Completing the square for LiHe₂H₄¹⁰⁺ as a centred square bipyramid

Nucleus 1 (charge 3) is at (0,0,0); nuclei 2–5 (charge 1) are at height z = 0, 1.5 from the z axis, at azimuths 0°, 90°, 180° and 270°; nucleus 6 (charge 2) is at (0,0,1.2); nucleus 7 (charge 2) is at (0,0,−1.2). They are held fixed. An electron in ℝ³, at distances r₁, …, r₇ from them, has H = −½Δ − 3/r₁ − 1/r₂ − 1/r₃ − 1/r₄ − 1/r₅ − 2/r₆ − 2/r₇ in atomic units. We bound its ground energy E from below by an inequality that holds point by point.

Bounds are rounded outwards (lower ones down, upper ones up), and the proved floor on W also leaves a small margin. Gaps, and the percentages of them closed, come from the printed numbers.

For any real vector field F, ‖∇ψ + Fψ‖² ≥ 0 shows that E is at least the infimum of W = V + ½div F − ½|F|², V being H's potential. With unit vectors uᵢ pointing away from the nuclei, div uᵢ = 2/rᵢ. So F = 3u₁ + u₂ + u₃ + u₄ + u₅ + 2u₆ + 2u₇ cancels V exactly, but reaches |F| = 11 far away and proves only E ≥ −60.5.

The point group D₄h makes the sites within {2–5} and {6,7} equivalent. The distances are
site | to 1 | to 2 | to 3 | to 4 | to 5 | to 6 | to 7
1 | 0 | 1.5 | 1.5 | 1.5 | 1.5 | 1.2 | 1.2
2 | 1.5 | 0 | 2.12 | 3 | 2.12 | 1.92 | 1.92
6 | 1.2 | 1.92 | 1.92 | 1.92 | 1.92 | 0 | 2.4

Keep those cusps but let F = Σ fᵢuᵢ weaken with tᵢ = rᵢ/(rᵢ + 1.5). Then V + ½div F = Σ [(fᵢ − Zᵢ)/rᵢ + ½uᵢ·∇fᵢ], Zᵢ being the charges. Tuning the coefficients, and then searching among round ones nearby, gives
f₁ = 3 − 2t₁ + 3t₁² + 2t₁(t₆+t₇),
f₂ = 1 − 3t₂ − 2.5t₂² − 4t₂t₁ + 0.5t₂(t₃+t₅) + 2t₂t₄ + 3t₂(t₆+t₇),
f₆ = 2 − 3t₆ − 3t₆² + 2t₆t₁ − 0.5t₆(t₂+t₃+t₄+t₅) + t₆t₇,
and the others by symmetry. Far away every t is 1, so Σ fᵢ = 8 + 4×0.5 + 2×(−3) = 4 and W = −8. At some nearer points, in floating point, with W from the two rounded columns before it:
point | all tᵢ | all fᵢ | V + ½div F | ½F² | W
midway 1–6 | 0.29 0.52 0.52 0.52 0.52 0.29 0.55 | 3.15 0.28 0.28 0.28 0.28 0.92 −0.63 | −7.689 | 2.031 | −9.720
midway 1–2 | 0.33 0.33 0.53 0.60 0.53 0.49 0.49 | 3.31 0.82 0.36 −0.04 0.36 −0.09 −0.09 | −5.837 | 3.594 | −9.431
midway 2–6 | 0.39 0.39 0.54 0.61 0.54 0.39 0.57 | 3.42 0.64 0.20 −0.15 0.20 0.49 −0.58 | −6.048 | 4.386 | −10.434
midway 2–3 | 0.41 0.41 0.41 0.61 0.61 0.52 0.52 | 3.54 0.65 0.65 −0.07 −0.07 −0.18 −0.18 | −5.270 | 5.025 | −10.295
1.5 beyond 2, seen from the centroid | 0.67 0.50 0.69 0.75 0.69 0.68 0.68 | 4.82 0.69 0.11 −0.31 0.11 −0.97 −0.97 | −2.439 | 6.432 | −8.871
At a nucleus W stays finite, but can depend on the direction of approach: −10.60 at 1, −8.00 ± 2.30 at 2 and −10.66 ± 0.10 at 6. The lowest value that a search finds is −10.808, at the distances 0.75, 1.3, 2.0, 2.0, 1.3, 0.93, 1.8 from the nuclei. Points prove nothing between them, so interval arithmetic covers space, up to symmetry, with about 20000 boxes, and proves W ≥ −10.82 in all of them and beyond. Hence E ≥ −10.82.

W is concave in the coefficients, so tuning them is a convex problem. The proved floors below come from unrounded coefficients, tuned with a penalty on their size and a margin far away to spare boxes; the last column is the optimum without those, on sample points and uncertified. If ten million boxes give no proof, the penalty is raised, and the table counts only the last try. Gaps are measured from the top of −10.532 ≤ E ≤ −10.503, which 19 Sturmian shells give in 3.0 s.
terms in fᵢ | coefficients | E ≥ | gap/(−E) | boxes | time | optimum
tᵢ | 3 | −12.9 | 23% | 2000 | 0.4 s | −12.7
up to tᵢ² | 6 | −12 | 14% | 60000 | 0.8 s | −12.0
up to tᵢ⁴ | 12 | −11.6 | 10% | 60000 | 1.3 s | −10.8
up to tᵢ², tᵢtⱼ | 15 | −10.72 | 2.1% | 1000000 | 15 s | −10.56
up to tᵢ³, tᵢtⱼ | 18 | −10.67 | 1.6% | 8000000 | 78 s | −10.56
up to tᵢ⁴, tᵢtⱼ, tᵢ²tⱼ, tᵢtⱼ² | 39 | −10.583 | 0.76% | 9000000 | 89 s | −10.524

From the optimum −12.0, two more powers of tᵢ close 80% of the gap, and the products tᵢtⱼ instead close 96%. Leaving out one product and its symmetric partners lowers the optimum −10.56 to −10.64 for t₁t₂ (1.5 apart), −10.60 for t₂t₄ (3 apart) and −10.58 for t₂t₆ (1.92 apart), but widens the fourth row's optimal gap by under a fifth for t₁t₆ (1.2 apart), t₂t₃ (2.12 apart) or t₆t₇ (2.4 apart).